Partition function of an Ising spin glass on a preferential-attachment graph

Spins σ = ±1 on sites a to k have H = −ΣJσσ′ over 18 bonds.
J = 1: ag, aj, bc, bd, be, bf, fk
J = −1: ac, ad, bh, bi, cf, ch, cj, dg, fi, ik
J = −3: ce
Bound ln Z at kT = 3.

Bounds are rounded outwards (lower ones down, upper ones up), and the gaps between them come from the printed numbers.

As a trial state, keep only the tree ac, ad, bh, bi, ce, ch, cj, dg, fi, ik. Correlations multiply along it, with t₁ = tanh(1/3) = 0.3215 and t₃ = tanh(1) = 0.7616, so the other bonds' J⟨σσ⟩ are: ag via d, t₁²; aj via c, t₁²; bc via h, t₁²; bd via hca, t₁⁴; be via hc, −t₁²t₃; bf via i, t₁²; cf via hbi, −t₁⁴; fk via i, t₁². Gibbs–Bogoliubov adds (5t₁² − t₁²t₃)/T to 11 ln 2 + 9 ln cosh(1/3) + ln cosh(1), so ln Z ≥ 8.695. Retuning the tree's correlations gives 8.769, with fi moving most, to −0.56.

If a random tree contains each bond with probability ρ, then H is the mean of tree models with couplings J/ρ, and convexity bounds ln Z from above. With the two trees
ac, ag, aj, be, bi, ce, cf, ch, dg, fk
ad, ag, bc, bd, bf, bh, ce, cj, fi, ik
equally likely, ln Z ≤ 11 ln 2 + 8 ln cosh(2/3) + ln cosh(1/3) + ln cosh(1) ≤ 9.773. Weighting all spanning trees by Π|J| makes ρ = |J| times the effective resistance: it runs from about 0.30 on bc to about 0.81 on ce. The unrounded values give 9.819.

Any n sites can hold Σρ ≤ n − 1, and within that limit the best ρ evens out |J|/ρ. Taking the densest part each time, and then contracting it, gives ce, with Σ|J| = 3 for one tree bond; then bc, be, bf, bh, bi, cf, ch, fi, fk, ik, with Σ|J| = 10 for five tree bonds; then the rest, with Σ|J| = 7 for four tree bonds. So ln Z ≤ 11 ln 2 + ln cosh(1) + 5 ln cosh(2/3) + 4 ln cosh(7/12) ≤ 9.741, whatever the signs.

Splitting Z by the relative signs of some spins merges them into one, which feels the sum of their fields. Each line bounds one branch's ln Z with its own best ρ, after any constant ΣJσσ′/T among the merged spins.
b = c: field −a + d − 2e − 2h − i − j; 1/3 + 10 ln 2 + 2 ln cosh(2/3) + 4 ln cosh(7/12) + 2 ln cosh(1/2) + ln cosh(1/3) ≤ 8.6197
b = −c: field a + d + 4e + 2f − i + j; −1/3 + 10 ln 2 + ln cosh(4/3) + 3 ln cosh(2/3) + 4 ln cosh(7/12) ≤ 8.5731
b = c = a: field −2e + g − 2h − i; 9 ln 2 + 2 ln cosh(2/3) + 2 ln cosh(1/2) + 3 ln cosh(1/3) ≤ 7.058
b = c = −a: field 2d − 2e − g − 2h − i − 2j; 2/3 + 9 ln 2 + 5 ln cosh(2/3) + 2 ln cosh(1/2) + ln cosh(1/3) ≤ 8.238
b = −c = a: field 4e + 2f + g − i + 2j; 9 ln 2 + ln cosh(4/3) + 4 ln cosh(2/3) + 2 ln cosh(1/3) ≤ 7.885
b = −c = −a: field 2d + 4e + 2f − g − i; −2/3 + 9 ln 2 + ln cosh(4/3) + 5 ln cosh(2/3) ≤ 7.317
b = c = a = k: field −2e + f + g − 2h − 2i; 8 ln 2 + 4 ln cosh(2/3) + 2 ln cosh(1/3) ≤ 6.4843
b = c = a = −k: field −2e − f + g − 2h; 8 ln 2 + 2 ln cosh(2/3) + 4 ln cosh(1/3) ≤ 6.1784
b = c = −a = k: field 2d − 2e + f − g − 2h − 2i − 2j; 2/3 + 8 ln 2 + 7 ln cosh(2/3) ≤ 7.6643
b = c = −a = −k: field 2d − 2e − f − g − 2h − 2j; 2/3 + 8 ln 2 + 5 ln cosh(2/3) + 2 ln cosh(1/3) ≤ 7.3584
b = −c = a = k: field 4e + 3f + g − 2i + 2j; 8 ln 2 + ln cosh(4/3) + 2 ln cosh(1) + ln cosh(2/3) + 2 ln cosh(1/3) ≤ 7.4367
b = −c = a = −k: field 4e + f + g + 2j; 8 ln 2 + ln cosh(4/3) + ln cosh(2/3) + 4 ln cosh(1/3) ≤ 6.6783
b = −c = −a = k: field 2d + 4e + 3f − g − 2i; −2/3 + 8 ln 2 + ln cosh(4/3) + 2 ln cosh(1) + 2 ln cosh(2/3) ≤ 6.8684
b = −c = −a = −k: field 2d + 4e + f − g; −2/3 + 8 ln 2 + ln cosh(4/3) + 2 ln cosh(2/3) + 2 ln cosh(1/3) ≤ 6.1100
The table sums Z over these branches and those of further splits, giving each its own retuned tree for the lower bound. The spins are picked greedily for the upper bound, in an untimed search. Gaps are relative to ln Z − 11 ln 2, which by enumeration is 1.403.
spins merged | ln Z ≥ | ln Z ≤ | gap | time
bc | 8.892 | 9.290 | 28% | 0.08 s
bca | 8.968 | 9.117 | 11% | 0.1 s
bcak | 9.002 | 9.076 | 5.3% | 0.2 s
bcakf | 9.013 | 9.052 | 2.8% | 0.2 s
bcakfd | 9.028 | 9.029 | 0.071% | 0.07 s

Of seven rings of 3 bonds, bce and bcf are frustrated; of six rings of 4 bonds, bcfi, bech and bfch are frustrated. Enumeration gives the levels −16 (×2), −14 (×6), −12 (×30), −10 (×34), … and ln Z = 9.028. Bethe's choice ρ = 1 gives 8.986, which the bounds already show to be too low. At other temperatures, without branching, ln Z is bounded as follows.
T | tree ≥ | exact | reweighted ≤
12 | 7.68 | 7.72 | 7.77
6 | 7.89 | 7.98 | 8.19
3/2 | 12.30 | 12.63 | 14.76
3/4 | 22.21 | 22.28 | 27.43